Casimir bounds for Mn₁₀ as a 10-site fragment of the square lattice

All 10 sites are Mn²⁺ (s = 5/2). H = Σ J Sᵢ·Sⱼ over 12 bonds (model values, cm⁻¹):
J = 4 on 1–3, 2–3, 4–6, 5–6, 5–8, 7–10
J = 2 on 3–4, 3–5, 6–7, 6–9, 8–9, 9–10
Bound E₀, the lowest of its 6.0×10⁷ energies, by splitting H into solvable pieces.

Bounds are rounded outwards (lower ones down, upper ones up). Gaps, the slack and its shares come from the printed numbers.

If H is a sum of pieces, E₀ is at least the sum of their lowest eigenvalues. S(A) sums the spins on the sites A, so S(A)² = Σ s(s+1) + 2Σ Sᵢ·Sⱼ. Two such spins of sizes a and b, coupled to c (written a ⊗ b → c), have S(A)·S(B) = [c(c+1) − a(a+1) − b(b+1)]/2. Images are under (1 2).

Minimizing each bond, E₀ ≥ −6×4×(5/2)×(5/2 + 1) − 6×2×(5/2)×(5/2 + 1) = −315. That would need S₃·S(1,2,4,5) = −4×8.75 = −35, below its minimum −27.5.

A star is a site with some of its neighbours. A linear program shares the couplings among stars:
  2 S₆·S(4,5,7,9) ≥ −2×(5/2)×(10 + 1) = −55
  2 S₅·S(3,6,8) ≥ −2×(5/2)×(15/2 + 1) = −42.5
  4 S₃·S(1,2) ≥ −4×(5/2)×(5 + 1) = −60
  2 S₄·S(3,6) ≥ −2×(5/2)×(5 + 1) = −30
  2 S₈·S(5,9) ≥ −2×(5/2)×(5 + 1) = −30
  2 S₁₀·S(7,9) ≥ −2×(5/2)×(5 + 1) = −30
  2 S₇·S₁₀ ≥ −2×(5/2)×(5/2 + 1) = −17.5
Pairs in several pieces get their full J: 2×2 = 4 on 4–6, 5–6, 5–8, 7–10. So E₀ ≥ −55 − 42.5 − 60 − 30 − 30 − 30 − 17.5 = −265. Bicliques such as S(3,6)·S(4,5) gain nothing.

Any state's mean energy bounds E₀ from above. A collinear state with 3, 6, 8, 10 down satisfies every bond and gives −6×25 − 6×12.5 = −225. In a coupled state Sᵢ acts as gᵢS(A) (projection theorem), with g = 1 at first. Joining A to B adds the energy K times the product S(A)·S(B), where K = Σ J gᵢgⱼ over the bonds between them:
  Align S(1,2) to 5: g = 1/2.
  Align S(4,5) to 5: g = 1/2.
  Align S(6,8) to 5: g = 1/2.
  Align S(7,9) to 5: g = 1/2.
  S(7,9) with S₁₀, 5 ⊗ 5/2 → 5/2: product (8.75 − 30 − 8.75)/2 = −15, K = 4×(1/2) + 2×(1/2) = 3, energy −45; g scales by (30 − 15)/8.75 = 12/7 and −5/7.
  S(4,5) with S(7,9,10), 5 ⊗ 5/2 → 15/2: product (63.75 − 30 − 8.75)/2 = 12.5, K = 0, energy 0; g scales by (30 + 12.5)/63.75 = 2/3 and 1/3.
  S(4,5,7,9,10) with S(6,8), 15/2 ⊗ 5 → 5/2: product (8.75 − 63.75 − 30)/2 = −42.5, K = 3×4×(1/3)×(1/2) + 3×2×(2/7)×(1/2) = 20/7, energy −850/7; g scales by (63.75 − 42.5)/8.75 = 17/7 and −10/7.
  S(1,2) with S(4…10), 5 ⊗ 5/2 → 15/2: product (63.75 − 30 − 8.75)/2 = 12.5, K = 0, energy 0; g scales by (30 + 12.5)/63.75 = 2/3 and 1/3.
  S(1,2,4…10) with S₃, 15/2 ⊗ 5/2 → 5: product (30 − 63.75 − 8.75)/2 = −21.25, K = 2×4×(1/3) + 2×2×(17/63) = 236/63, energy −5015/63.
So E₀ ≤ −45 − 850/7 − 5015/63 = −15500/63, with S = 5.

method | certified E₀ | relative gap to −251.80
12 bonds | ≥ −315.00 | 25%
+ 34 stars | ≥ −265.00 | 5.2%
+ 3 bicliques | ≥ −265.00 | 5.2%
+ mixtures of S(A)², S(B)², S(A)·S(B) (0.9 s) | ≥ −265.00 | 5.2%
SDP, ⟨O†O⟩ ≥ 0 for O linear in the spins (37 moments, <0.1 s) | ≥ −315.01 | 25%
SDP, O quadratic (776 moments, 0.4 s) | ≥ −252.10 | 0.12%
collinear | ≤ −225.00 | 11%
coupled | ≤ −246.03 | 2.3%
matrix-product state (80 multiplets kept, S = 5, 2 s) | ≤ −251.80 | 0

Uncertified ⟨Sᵢ·Sⱼ⟩, averaged over images, in the matrix-product state (coupled state in brackets): −7.21 (−7.08) on 1–3, −6.28 (−5.73) on 3–4, −5.92 (−5.73) on 3–5, −7.18 (−7.08) on 4–6, −6.83 (−7.08) on 5–6, −7.41 (−7.08) on 5–8, −6.19 (−6.07) on 6–7, −6.51 (−6.07) on 6–9, −7.81 (−7.50) on 7–10, −6.97 (−6.07) on 8–9, −6.74 (−7.50) on 9–10. The last split's slack, −251.8 + 265 = 13.2, divides among its pieces by how far their means in that state (from unrounded correlations) exceed their minima:
piece | mean | minimum | share with images
2 S₄·S(3,6) | −26.9 | −30 | 23%
4 S₃·S(1,2) | −57.67 | −60 | 18%
2 S₅·S(3,6,8) | −40.3 | −42.5 | 17%
2 S₇·S₁₀ | −15.6 | −17.5 | 14%
2 S₆·S(4,5,7,9) | −53.4 | −55 | 12%
2 S₈·S(5,9) | −28.76 | −30 | 9%
2 S₁₀·S(7,9) | −29.11 | −30 | 7%